A sum of squares for three coupled anharmonic coordinates

(a) A particle in three dimensions has H = −∇² + V with V = 2x⁴ + x²y²/4 + 9y⁴ + yz/2 + 9z² (ħ²/2m = 1). E₀ is its lowest energy. Enclose E₀ between a sum of squares and a Gaussian.
(b) As in (a), with V = 2x⁴ + x²y² + 9y⁴ + yz/2 + 9z².
(c) As in (a), with V = 2x⁴ + 4x²y² + 9y⁴ + yz/2 + 9z².

Bounds are rounded outwards (lower ones down, upper ones up). Gaps and percentages come from the rounded numbers as printed.

(a) For any real vector field W, H = ΣAᵢ†Aᵢ + U with Aᵢ = ∂ᵢ + Wᵢ and U = V + div W − |W|². So E₀ ≥ min U.

W = (3x/2, 3y/2, 3z/2) has div W = 9/2 and |W|² = 9x²/4 + 9y²/4 + 9z²/4, so
  U = 2x⁴ + x²y²/4 + 9y⁴ − 9x²/4 − 9y²/4 + yz/2 + 27z²/4 + 9/2
    = 2(x² + y²/16 − 9/16)² + (1151/128)(y² − 199/1151)² + (y + z/4)² + 107z²/16 + 16567/4604
and E₀ ≥ 16567/4604 > 3.59.

W = (4x/3, 2y, 17z/6) has div W = 37/6 and |W|² = 16x²/9 + 4y² + 289z²/36, so
  U = 2x⁴ + x²y²/4 + 9y⁴ − 16x²/9 − 4y² + yz/2 + 35z²/36 + 37/6
    = 2(x² − 4/9)² + 9(y² − 17/72)² + x²y²/4 + (1/4)(y + z)² + 13z²/18 + 27319/5184
and E₀ ≥ 27319/5184 > 5.26.

Upper bound. Let ψ² be Gaussian with covariance C = [[α, 0, 0], [0, β, κ], [0, κ, δ]] and mean 0, so that its kinetic energy is tr C⁻¹/4. Here ⟨V⟩ = 6α² + αβ/4 + 27β² + κ/2 + 9δ. With α = 1/4, β = 1/6, δ = 1/6 and κ = 0, E₀ ≤ (1 + 3/2 + 3/2) + (3/8 + 1/96 + 3/4 + 3/2) = 637/96 < 6.64.

So 5.26 ≤ E₀ ≤ 6.64, a gap of 21% of the zero-point energy. Numerically (uncertified) E₀ ≈ 6.553. On the same scale the lower bounds 3.59 and 5.26 miss it by 45% and 20%, and the upper by 1.3%.

(b) W = (2x, 2y, 2z) has div W = 6 and |W|² = 4x² + 4y² + 4z², so
  U = 2x⁴ + x²y² + 9y⁴ − 4x² − 4y² + yz/2 + 5z² + 6
    = 2(x² + y²/4 − 1)² + (71/8)(y² − 16/71)² + (y + z/4)² + 79z²/16 + 252/71
and E₀ ≥ 252/71 > 3.54.

W = (4x/3, 2y, 17z/6) has div W = 37/6 and |W|² = 16x²/9 + 4y² + 289z²/36, so
  U = 2x⁴ + x²y² + 9y⁴ − 16x²/9 − 4y² + yz/2 + 35z²/36 + 37/6
    = 2(x² + y²/4 − 4/9)² + (71/8)(y² − 146/639)² + (1/2)(y + z/2)² + 61z²/72 + 3392/639
and E₀ ≥ 3392/639 > 5.30.

Upper bound. Here ⟨V⟩ = 6α² + αβ + 27β² + κ/2 + 9δ. With α = 1/4, β = 1/6, δ = 1/6 and κ = 0, E₀ ≤ (1 + 3/2 + 3/2) + (3/8 + 1/24 + 3/4 + 3/2) = 20/3 < 6.67.

So 5.30 ≤ E₀ ≤ 6.67, a gap of 21% of the zero-point energy. Numerically (uncertified) E₀ ≈ 6.590. On the same scale the lower bounds 3.54 and 5.30 miss it by 46% and 20%, and the upper by 1.2%.

(c) W = (2x, 2y, 2z) has div W = 6 and |W|² = 4x² + 4y² + 4z², so
  U = 2x⁴ + 4x²y² + 9y⁴ − 4x² − 4y² + yz/2 + 5z² + 6
    = 2(x² + y² − 1)² + 7(y² − 1/14)² + (y + z/4)² + 79z²/16 + 111/28
and E₀ ≥ 111/28 > 3.964.

W = (3x/2, 9y/4, 23z/8) has div W = 53/8 and |W|² = 9x²/4 + 81y²/16 + 529z²/64, so
  U = 2x⁴ + 4x²y² + 9y⁴ − 9x²/4 − 81y²/16 + yz/2 + 47z²/64 + 53/8
    = 2(x² + y² − 9/16)² + 7(y² − 7/32)² + (1/4)(y + z)² + 31z²/64 + 5793/1024
and E₀ ≥ 5793/1024 > 5.657.

W = (3x/2, 9y/4 + z/20, y/20 + 59z/20) has div W = 67/10 and |W|² = 9x²/4 + 1013y²/200 + 13yz/25 + 1741z²/200, so
  U = 2x⁴ + 4x²y² + 9y⁴ − 9x²/4 − 1013y²/200 − yz/50 + 59z²/200 + 67/10
    = 2(x² + y² − 9/16)² + 7(y² − 21/100)² + (1/8)(y − 2z/25)² + 1471z²/5000 + 460679/80000
and E₀ ≥ 460679/80000 > 5.758.

Upper bound. Here ⟨V⟩ = 6α² + 4αβ + 27β² + κ/2 + 9δ. With α = 1/4, β = 1/6, δ = 1/6 and κ = 0, E₀ ≤ (1 + 3/2 + 3/2) + (3/8 + 1/6 + 3/4 + 3/2) = 163/24 < 6.792.

So 5.758 ≤ E₀ ≤ 6.792, a gap of 15% of the zero-point energy. Numerically (uncertified) E₀ ≈ 6.7251. On the same scale the lower bounds 3.964, 5.657 and 5.758 miss it by 41%, 16% and 14%, and the upper by 0.99%.